A particle in a floor plan of ten rectangles

· A · ·
B C D ·
E F G H
· I J ·

The columns are 4, 2, 1 and 3 wide, and the rows, from the top, 3, 2, 2 and 2 high. Bound the lowest eigenvalue λ of the continuum −∇² in the lettered region, with ψ = 0 on its walls. How much does λ rise when one rectangle is removed?

Bounds, including those on each rise, are rounded outwards (lower ones down, upper ones up). Gaps and rises come from the printed bounds.

Enlarging the region lowers λ, so the enclosing 10×9 box gives λ ≥ π²(1/100 + 1/81) ≥ 0.2205. Rounding it into a disc of the same area 46 also lowers it (Faber–Krahn), so λ ≥ 2.4048²π/46 ≥ 0.3949. Along a wall-to-wall chord of length ℓ, the kinetic energy is at least π²/ℓ² per unit probability. Summed over the axis-parallel chords through a point, 1/ℓ² is 1/100 + 1/81 = 181/8100 in F; 1/81 + 1/49 = 130/3969 in C; 1/100 + 1/36 = 17/450 in G; 1/49 + 1/36 = 85/1764 in D; 1/100 + 1/16 = 29/400 in E; 1/49 + 1/16 = 65/784 in B; and no less in A, H, I and J. So λ ≥ 181π²/8100 ≥ 0.2205.

The inscribed 7×4 rectangle BCDEFG gives λ ≤ 65π²/784 ≤ 0.8183. A better trial state mixes the normalized ground states of three rectangles, each extended by zero: u₁ on BCDEFG (7×4, level 0.8183), u₂ on CDFGIJ (3×6, level 1.371) and u₃ on ACFI (2×9, level 2.590). Where they overlap, (∫uᵢuⱼ, ∫∇uᵢ·∇uⱼ) is (0.403, 0.192) for u₁u₂; (0.416, 0.135) for u₁u₃; (0.656, 0.800) for u₂u₃. These are rounded to the safe side, and ψ = 10u₁ + 2u₂ + u₃ has ∫ψ² ≥ 132.064 and ∫|∇ψ|² ≤ 103.484, so λ ≤ 0.7836.

Hersch's method gives each shared edge its own number p, and adds p∫ψ² over that edge to the energy on one side and −p∫ψ² on the other, which changes nothing in total. Each rectangle then separates into intervals with these Robin coefficients at their ends (∞ at walls), and λ is at least the lowest rectangle's level. The table gives each interval's two coefficients and its ground state, with rounded constants and coordinates measured within the rectangle, and adds up the exact levels, each rounded down.

rectangle | x ends: ground state | y ends: ground state | level ≥
A | (∞, ∞): sin(πx/2) | (−1.35, ∞): sinh(1.35(3−y)) | 2.467 − 1.821 = 0.646
B | (∞, −0.2): sin(0.190x) | (−0.02, ∞): sin(0.772(2−y)) | 0.036 + 0.596 = 0.632
C | (0.2, 0.82): cos(0.619x − 0.31) | (−0.11, 1.35): sin(0.500(2−y) + 0.35) | 0.382 + 0.249 = 0.631
D | (−0.82, ∞): sin(0.722(1−x)) | (−0.41, ∞): sin(0.361(2−y)) | 0.520 + 0.130 = 0.650
E | (∞, −0.25): x | (∞, 0.02): sin(0.798y) | 0.636
F | (0.25, 0.48): cos(0.562x − 0.42) | (0.78, 0.11): cos(0.567y − 0.94) | 0.316 + 0.321 = 0.637
G | (−0.48, 1.35): sin(0.414(1−x) + 0.30) | (0.75, 0.41): cos(0.685y − 0.83) | 0.171 + 0.469 = 0.640
H | (−1.35, ∞): sinh(1.35(3−x)) | (∞, ∞): sin(πy/2) | −1.821 + 2.467 = 0.646
I | (∞, 0.62): sin(1.05x) | (∞, −0.78): sinh(0.686y) | 1.106 − 0.471 = 0.635
J | (−0.62, ∞): sin(1.03(1−x)) | (∞, −0.75): sinh(0.644y) | 1.057 − 0.415 = 0.642

Hence λ ≥ 0.631, set by C. Subdividing tightens this. Each row below uses the optimal p on its grid for the lower bound, and Rayleigh–Ritz with piecewise biquadratic functions for the upper one. Graded parts grow as 1:3:5:… from both ends.

parts per side | numbers p | functions | lower | upper | gap/upper | time
1 | 12 | 25 | 0.636 | 0.701 | 9.3% | 6 ms
2 equal | 64 | 129 | 0.653 | 0.692 | 5.6% | 10 ms
4 equal | 288 | 577 | 0.669 | 0.688 | 2.8% | 30 ms
8 equal | 1216 | 2433 | 0.6779 | 0.6865 | 1.3% | 0.1 s
8 graded | 1216 | 2433 | 0.6816 | 0.6857 | 0.60% | 0.1 s
16 graded | 4992 | 9985 | 0.6843 | 0.6856 | 0.19% | 0.6 s

The certificate's 0.631 closes 81% of the gap between Faber–Krahn's 0.3949 and the upper bound 0.6856.

Removing a rectangle can only raise λ. The same method encloses the new level, here for seven of the rectangles, favouring the well-occupied ones, beside the (uncertified) probability that each held before. Rises are measured from [0.6843, 0.6856].

removed | probability | lower | upper | rise
B | 19% | 1.036 | 1.041 | 51% to 53%
C, which cuts off A | 22% | 1.155 | 1.159 | 68% to 70%
E | 20% | 1.100 | 1.105 | 60% to 62%
F | 29% | 1.165 | 1.168 | 69% to 71%
H | 0.4% | 0.7122 | 0.7138 | 3.8% to 4.4%
I | 2.5% | 0.7627 | 0.7639 | 11% to 12%
J | 0.5% | 0.7224 | 0.7243 | 5.3% to 5.9%